Sum-rule bounds on the π polarizability of 2-cyanopyrrole

2-Cyanopyrrole, C₅H₄N₂, is the planar ring NH–C(CN)–CH–CH–CH, numbered 1 to 5 in that order, with C6–N7 on C2. The ring atoms lie on a circle in the yz plane, with z pointing from its centre to N1 and numbers increasing from +z towards +y, and outside bonds are radial. It has N1–C2 = 1.38, C2–C3 = 1.40, C3–C4 = 1.42, C4–C5 = 1.39, C5–N1 = 1.36, C2–C6 = 1.42, C6–N7 = 1.16, N–H = 1.01 and C–H = 1.09 Å. Ĥ is the Coulomb Hamiltonian of 8 π electrons (40 more are frozen) in 7 orbitals: π₁² π₂² π₃² π₄² of Hartree–Fock (RHF) in cc-pVDZ, and the 3 virtual π combinations closest to the STO-3G space. Its rounded integrals define a finite-basis problem, not the continuum one. Energies are in Eh, with totals counted from E(RHF) = −300.568 Eh. The Fock levels are π₁ −0.609 (43% on N1), π₂ −0.489, π₃ −0.376 (34% each on C3 and C4), π₄ −0.319 (34% on C2), π₅ 0.195 (21% on C3), π₆ 0.319 (42% on C4) and π₇ 0.421 (36% on C6). Percentages are uncertified weights of orbitals on atoms and, below, of vectors in excitations i → a of the RHF determinant (only the largest are listed).

ψ is the lowest of 490 ¹A′ states (in Cs). An excited state n, at ω above it, has strength s = |⟨n|Y|ψ⟩|², where Y sums the electrons' coordinates. Bound α_yy = 2Σs/ω, and likewise α_zz, in atomic units, from the sums m_k = Σsωᵏ, which are expectation values in ψ, and a sharp floor under ω. Bounds are rounded outwards. Widths are taken from the printed bounds; other table entries, intermediate steps and diagnostics use unrounded values.

Y takes ψ into 489 excited ¹A′ states, as 62% π₄ → π₅, 10% π₃ → π₆ and 4.8% π₃ → π₇. The lowest (35% π₃ → π₅) has ω ≥ Δ = 0.290. Both ψ and Δ come from an untimed diagonalization, and are then verified. The sums are m₀ = 6.02959, m₁ = 2.51389, m₂ = 1.11441 and m₃ = 0.534047. Putting every ω at Δ gives Unsöld's α_yy ≤ 2m₀/Δ = 12.059/0.290 ≈ 41.6. The mean is a₁ = m₁/m₀ = 0.41693, so by convexity α_yy ≥ 12.059/0.41693 ≈ 28.9. With the variance b₁² = m₂/m₀ − a₁² ≈ 0.01100, the worst case is a 2×2 matrix with elements a₁, b₁ and a* that has one level at Δ. That needs a* = 0.290 + 0.01100/(0.41693 − 0.290) ≈ 0.377, so α_yy ≤ 12.059/(0.41693 − 0.01100/0.3766) ≈ 31.2. From m₃ the true element is a₂ ≈ 0.6300, and 12.059/(0.41693 − 0.01100/0.6300) ≈ 30.18 is a lower bound again. In general the sums through m_2k fix k Lanczos steps, and α_yy = 2m₀/(a₁ − b₁²/(a₂ − b₂²/…)). As the derivatives of 1/ω alternate in sign, this is too low when cut off after a_k (Gauss), and too high when closed by the a* that puts a pole at Δ (Radau):
k | a_k | b_k | a* | α_yy ≥ | ≤ | width/middle
1 | 0.4169 | 0.1049 | 0.3766 | 28.9 | 31.2 | 7.7%
2 | 0.6300 | 0.3000 | 0.6452 | 30.18 | 30.57 | 1.3%
3 | 1.080 | 0.3731 | 0.6104 | 30.390 | 30.457 | 0.22%
4 | 1.118 | 0.4972 | 0.7767 | 30.421 | 30.438 | 0.056%
5 | 1.382 | 0.6365 | 0.9598 | 30.4288 | 30.4331 | 0.014%

The 5 steps take 1 ms. At k = 2, Gauss puts the rounded strengths 5.163 at 0.374 and 0.866 at 0.673, and Radau 1.718 at 0.290, 4.195 at 0.454 and 0.116 at 0.948. The uncertified spectrum's main lines are 0.548 at 0.290 (35% π₃ → π₅), 2.48 at 0.346 (65% π₄ → π₅) and 1.74 at 0.446 (49% π₃ → π₆). Radau's pole at Δ gives 39% of its bound, but the real level only 12% of α_yy. The upper side has 36% of the unrounded slack. The oscillator strengths sum to 2m₁ = 5.03, against 8 active electrons.

Z takes ψ into 489 excited ¹A′ states, as 35% π₃ → π₅, 32% π₄ → π₆ and 8.2% π₃ → π₆. The lowest (35% π₃ → π₅) has ω ≥ Δ = 0.290. Here m₀ = 3.920, so α_zz ≤ 7.840/0.290 ≈ 27.1, and then:
k | a_k | b_k | a* | α_zz ≥ | ≤ | width/middle
1 | 0.4554 | 0.09338 | 0.3427 | 17.2 | 18.3 | 6.2%
2 | 0.7338 | 0.2584 | 0.4608 | 17.67 | 17.80 | 0.73%
3 | 0.9649 | 0.4105 | 0.6243 | 17.727 | 17.750 | 0.13%

By each table's last row, the difference α_yy − α_zz lies in [12.6788, 12.7061], and its sign is settled at k = 1. At a frequency ν < 0.290, 2/ω becomes 1/(ω − ν) + 1/(ω + ν). At k = 5, the ν² coefficient of α_yy lies in [218.44, 219.25], and α_yy(ν) in:
ν | k = 1 | k = 2 | k = 5
0.087 | [30.2, 33.3] | [31.81, 32.45] | [32.190, 32.204]
0.17 | [34.6, 41.8] | [37.5, 39.8] | [38.70, 38.82]
0.26 | [47.3, 105.4] | [56.4, 88.2] | [65.4, 72.0]